18 spin-polarized electrons on Haldane's sphere at 2l = 41 with softened Coulomb repulsion

N = 18 spin-polarized electrons share the 42 orbitals of one Landau level on a sphere, a finite shell with l = 41/2. That is the value 2l = (5/2) N − 4 of Jain's ν = 2/5 state. With n_m the number of pairs of angular momentum 2l − m (m odd), and Haldane's pseudopotentials V_m as coefficients,
H = 0.396 n₁ + 0.2748 n₃ + 0.2235 n₅ + 0.1943 n₇ + 0.1751 n₉ + 0.1614 n₁₁ + 0.1511 n₁₃ + 0.1431 n₁₅ + 0.1367 n₁₇ + 0.1315 n₁₉ + 0.1272 n₂₁ + 0.1237 n₂₃ + 0.1208 n₂₅ + 0.1183 n₂₇ + 0.1163 n₂₉ + 0.1147 n₃₁ + 0.1134 n₃₃ + 0.1124 n₃₅ + 0.1117 n₃₇ + 0.1113 n₃₉ + 0.1111 n₄₁.
These are the rounded values for 1/√(r² + 1) (in units of e²/εℓ) in the n = 0 Landau level, with r the chord in magnetic lengths ℓ and radius √(41/2). There is no neutralizing background. Bound the ground-state energy E.

Bounds are rounded outwards (lower ones down, upper ones up), and the certificate's constant down. Gaps come from the printed numbers, and the shares of the excess are rounded to sum to 100%.

The 21 numbers n_m ≥ 0 sum to 153. Spread evenly over the pair states they give 28.536, the mean energy of all 3.5×10¹¹ states. The occupations 100000111111000000000011111111000000001110 of the L_z orbitals give E ≤ 27.320. An unrestricted determinant (0.9 s) gives E ≤ 27.144. Gaps to the best upper bound are given as shares of the 1.392 gained below that mean.

Minimizing ⟨H⟩ over mean n_m, under conditions that every state obeys, bounds E from below. The rank-k density multipole has the square G_k = 18 + 2 Σ R_k(m) n_m ≥ 0, where the 6j symbol in R_k(m) = 42(−1)^m{41/2 41/2 41−m; 41/2 41/2 k} makes it a polynomial in x = (41 − m)(42 − m)/881.5 − 1: R₁ = x, R₂ = (5289 x² + 6 x − 1763)/3520.
With G₁ alone, the minimum 23.353 has n₁₁ ≈ 22.88 and n₁₃ ≈ 130.12, where R₁ ≈ 0.055, −0.079 and G₁ = 0. Dually, with rounded multipliers, every V_m ≥ 0.1571 + 0.0769 R₁, and Σ R_k n_m ≥ −9, so E ≥ 153·0.1571 − 9·0.0769 ≥ 23.344.
With G₁ and G₂ alone, the minimum 25.097 has n₇ ≈ 36.62, n₉ ≈ 78.94 and n₄₁ ≈ 37.44, where R₂ ≈ −0.316, −0.442, 1.000 and G₁ = G₂ = 0. Dually, again with rounded multipliers, every V_m ≥ 0.1718 + 0.0967 R₁ + 0.0359 R₂, so E ≥ 153·0.1718 − 9·0.1326 ≥ 25.092.
With G₁, …, G₃ alone, the minimum 26.071 has n₅ ≈ 53.16, n₇ ≈ 26.20, n₂₃ ≈ 70.33 and n₂₅ ≈ 3.31, where R₃ ≈ −0.434, −0.421, 0.347, 0.213 and G₁ = G₂ = G₃ = 0.
With G₁, …, G₄ alone, the minimum 26.431 has n₃ ≈ 12.87, n₅ ≈ 49.74, n₁₇ ≈ 40.99, n₁₉ ≈ 33.62 and n₄₁ ≈ 15.77, where R₄ ≈ −0.427, −0.316, 0.043, −0.158, 1.000 and G₁ = G₂ = G₃ = G₄ = 0.
Each row gives the bound, and the multipole that its minimum violates most, both from unrounded n_m.
conditions | E ≥ | gap | worst multipole | time
G_k, k ≤ 1 | 23.353 | 272% | G₂ = −133 | 1 ms
G_k, k ≤ 2 | 25.097 | 147% | G₃ = −132 | 2 ms
G_k, k ≤ 3 | 26.071 | 77% | G₄ = −78 | 2 ms
G_k, k ≤ 4 | 26.431 | 51% | G₅ = −62 | 3 ms
G_k, k ≤ 5 | 26.564 | 42% | G₁₆ = −24 | 5 ms
G_k, k ≤ 6 | 26.577 | 41% | G₁₇ = −35 | 6 ms
G_k, k ≤ 8 | 26.577 | 41% | G₁₇ = −35 | 7 ms
G_k, k ≤ 10 | 26.577 | 41% | G₁₄ = −15 | 10 ms
G_k, k ≤ 12 | 26.577 | 41% | G₁₄ = −15 | 20 ms
G_k, k ≤ 16 | 26.578 | 41% | G₁₇ = −18 | 40 ms
G_k, k ≤ 20 | 26.580 | 41% | G₃₁ = −9.1 | 70 ms
G_k, k ≤ 28 | 26.580 | 41% | G₃₁ = −9.1 | 0.2 s
G_k, k ≤ 41 | 26.580 | 41% | all ≥ 0 | 0.2 s
Onsager's choice, subtracting the potential's own multipole expansion, gives 26.088 (gap 76%).

A rounded certificate for the full linear program subtracts
0.06613 G₁ + 0.0415 G₂ + 0.02301 G₃ + 0.01071 G₄ + 0.00379 G₅ + 0.00079 G₆ + 0.00001 G₉ + 0.00009 G₁₆ + 0.00017 G₁₇ + 0.00013 G₁₈ + 0.00008 G₁₉ + 0.00002 G₃₁
from H, leaving the constant −2.635740 and pair energies ≥ 0.190951. So E ≥ 153·0.190951 − 2.635740 ≥ 26.579. The best trial state's excess of 0.565 over that sits, by unrounded values, in n₁ (32%), G₃ (18%), G₂ (17%), G₄ (13%), G₁ (10%) and G₅ (6%), with the other 4% in smaller terms. The unrounded certificate, which isn't printed, proves the stronger 26.580.

For cubic O, O†O + OO† has no three-body part, so it constrains the n_m too. Its positivity for O = a†a†a† (T1: 57 blocks up to 7×7, 0.3 s) gives 26.610 (gap 38%). Adding O = a†a†a (T2: 61 blocks up to 21×21, 0.8 s) gives 26.777 (gap 26%). In all, 26.777 ≤ E ≤ 27.144, with the lower bound from the run with T2, whose own certificate isn't printed.

The mean n_m for m ≤ 19 at each optimum, and the structure factor from all the unrounded n_m (uncertified):
m | x | spread evenly | linear program | + T1, T2 | best trial
1 | 0.86 | 14.39 | 0 | 2.67 | 6.48
3 | 0.68 | 13.68 | 25.09 | 23.24 | 17.69
5 | 0.51 | 12.97 | 25.51 | 15.45 | 16.18
7 | 0.35 | 12.26 | 0 | 8.84 | 10.36
9 | 0.20 | 11.55 | 0 | 8.79 | 9.10
11 | 0.06 | 10.84 | 13.33 | 11.32 | 10.85
13 | −0.08 | 10.13 | 23.01 | 12.76 | 12.29
15 | −0.20 | 9.42 | 13.27 | 11.94 | 11.78
17 | −0.32 | 8.71 | 10.80 | 9.72 | 9.76
19 | −0.43 | 8.00 | 0 | 7.39 | 7.49
G_k/18 for k = 1, …, 12, linear program: 0, 0, 0, 0, 0, 0, 3.04, 3.03, 0, 0.96, 0.46, 1.04.
+ T1, T2: 0.00, 0.02, 0.08, 0.17, 0.31, 0.59, 1.97, 1.55, 1.24, 1.01, 0.80, 0.63.
Best trial: 0.05, 0.13, 0.24, 0.37, 0.49, 0.63, 1.62, 1.12, 0.83, 0.82, 0.75, 0.70.

Adding ⟨H⟩ ≤ 27.144 and extremizing each quantity proves that every ground state has 2.31 ≤ ⟨n₁⟩ ≤ 10.36, 4.65 ≤ ⟨n₃⟩ ≤ 26.63, 2.13 ≤ ⟨G₇⟩ ≤ 50.10 and G₁ ≤ 5.20. As L(L + 1) = 440.75 G₁, its angular momentum is L ≤ 47, out of a possible 216.